Replacing the long-range repulsion in a C₁₂H₁₀ hydrocarbon with one square and one octagon by a short-range lower bound

The molecule is C₁₂H₁₀, with the SMILES C=CC1=C2C=CC2=CC=CC=C1. Its 12 carbons, numbered in that order, have one π orbital each, and the 13 bonds are 1–2–…–12, 3–12 and 4–7. The Hamiltonian is H = −t Σ hᵢⱼ + U Σ nᵢ↑nᵢ↓ + Σ Vᵢⱼ(nᵢ − 1)(nⱼ − 1), where hᵢⱼ = Σσ (c†ᵢσ cⱼσ + h.c.) hops along a bond. Here t = 2.4 eV and U = 11.26 eV. The geometry is idealized as flat, with bonds of 1.4 Å, regular rings, radial bonds from the rings and 120° angles in the chains; 1–2–3–4 is trans. The last sum has each pair of atoms once. At r Å apart, Vᵢⱼ is Ohno's form U/√(1 + (Ur/14.4)²) rounded to 0.01 eV, which at the shortest distances gives 7.59 eV at 1.40 Å, 6.11 eV at 1.98 Å and 5.42 eV at 2.33 Å.

E₀ is the lowest energy of this finite Pariser–Parr–Pople model with 12 π electrons. How much of the repulsion can a short-range model keep, while staying below it as an operator?

Bounds are rounded outwards (lower ones down, upper ones up), and the uniform repulsion W is rounded down. Errors come from the printed numbers.

Up to one-body terms the repulsion is ½Σᵢⱼ Vᵢⱼnᵢnⱼ, with Vᵢᵢ = U. Some of its rows are:
atom 1: 11.26, 7.59, 5.25, 3.74, 3.18, 2.55, 2.81, 2.43, 2.39, 2.68, 3.45, 4.91
atom 2: 7.59, 11.26, 7.59, 5.42, 4.49, 3.34, 3.67, 2.95, 2.76, 2.95, 3.67, 5.42
atom 3: 5.25, 7.59, 11.26, 7.59, 4.99, 3.98, 4.99, 3.98, 3.72, 3.98, 4.99, 7.59
atom 4: 3.74, 5.42, 7.59, 11.26, 7.59, 6.11, 7.59, 4.99, 3.98, 3.72, 3.98, 4.99
atom 5: 3.18, 4.49, 4.99, 7.59, 11.26, 7.59, 6.11, 3.98, 3.09, 2.80, 2.91, 3.49
atom 6: 2.55, 3.34, 3.98, 6.11, 7.59, 11.26, 7.59, 4.99, 3.49, 2.91, 2.80, 3.09

Put xᵢ = nᵢ − 1, so that Σxᵢ = 0; all eigenvalues below are on such neutral vectors. If V − W is positive semidefinite on them, dropping ½x·(V − W)x can only lower the energy. This is Onsager's argument, and it leaves the repulsion W and a one-body potential. The simpler model's ground state, tried in the full H, also gives an upper bound. A uniform on-site W can be as large as V's least eigenvalue, 1.610 eV, whose charge pattern is (0.08, −0.18, 0.44, −0.49, 0.25, −0.21, 0.42, −0.25, 0.19, −0.17, 0.20, −0.27). With W = 1.61 eV, the dropped term's mean in H's numerical ground state is spread over V's eigenvectors as follows.

eigenvalue v | ⟨x²⟩ along it | ½(v − 1.61)⟨x²⟩
1.610 | 0.7526 | 0.000
2.117 | 0.5999 | 0.152
2.148 | 0.6459 | 0.174
3.080 | 0.5375 | 0.395
3.575 | 0.4776 | 0.469
3.986 | 0.4531 | 0.538
5.662 | 0.2917 | 0.591
7.007 | 0.2763 | 0.746
8.964 | 0.1457 | 0.536
17.003 | 0.0883 | 0.680
17.354 | 0.0904 | 0.712

A small semidefinite program then chooses, for each of three ranges, a W that is positive semidefinite on neutral vectors and makes that mean nearly least, and V − W ⪰ 0 is checked exactly after rounding. The longest-ranged W is not shown. The table has each entry where some W isn't 0.

atom or pair | V | W on-site | W up to one bond
1 | 11.26 | 4.41 | 5.87
2 | 11.26 | 1.55 | 4.38
3 | 11.26 | 0.82 | 3.72
4 | 11.26 | 1.65 | 3.37
5 | 11.26 | 1.88 | 5.17
6 | 11.26 | 3.31 | 4.61
7 | 11.26 | 0.01 | 2.72
8 | 11.26 | 2.93 | 5.00
9 | 11.26 | 1.38 | 4.71
10 | 11.26 | 1.91 | 4.04
11 | 11.26 | 1.97 | 5.02
12 | 11.26 | 1.68 | 4.01
1–2 | 7.59 | 0 | 1.80
2–3 | 7.59 | 0 | 1.08
3–4 | 7.59 | 0 | 1.01
3–12 | 7.59 | 0 | 0.97
4–5 | 7.59 | 0 | 1.01
4–7 | 7.59 | 0 | 0.61
5–6 | 7.59 | 0 | 1.82
6–7 | 7.59 | 0 | 0.41
7–8 | 7.59 | 0 | 1.01
8–9 | 7.59 | 0 | 1.88
9–10 | 7.59 | 0 | 1.16
10–11 | 7.59 | 0 | 1.52
11–12 | 7.59 | 0 | 1.52

Each interacting model's energy is certified by Barta's inequality in Lieb's cone of spin-reflection-positive states, in about 10 s. The best determinant found, which breaks spin symmetry with |n↑ − n↓| up to 0.53, gives −24.278 eV, which is 1.795 eV above the last row's upper bound. Errors are measured from that bound, as shares of this correlation energy.

W | largest eigenvalue of V − W | dropped term's mean in H's state | Σ⟨nᵢ↑nᵢ↓⟩ in the simpler model | E₀ ≥ | E₀ ≤ | lower bound's error
none (Hartree) | 17.35 | 8.501 | 3.00 | −36.710 | −23.462 | 593%
uniform on-site | 15.74 | 4.993 | 2.68 | −32.136 | −24.565 | 338%
on-site | 15.37 | 4.343 | 2.59 | −31.340 | −24.770 | 293%
up to one bond | 11.04 | 1.714 | 2.37 | −28.012 | −25.778 | 108%
up to two bonds | 7.64 | 0.807 | 2.27 | −26.936 | −26.010 | 48%
all of V | 0.00 | 0.000 | 2.18 | −26.074 | −26.073 | –

Cutting V off in the fluctuations x, while keeping the one-body potential, isn't safe. Taking U alone or U and the bonds' Vᵢⱼ as W leaves least eigenvalues of −9.65 and −10.86 eV in V − W, and gives energies of about −15.266 and −41.802 eV, the first of which is above E₀.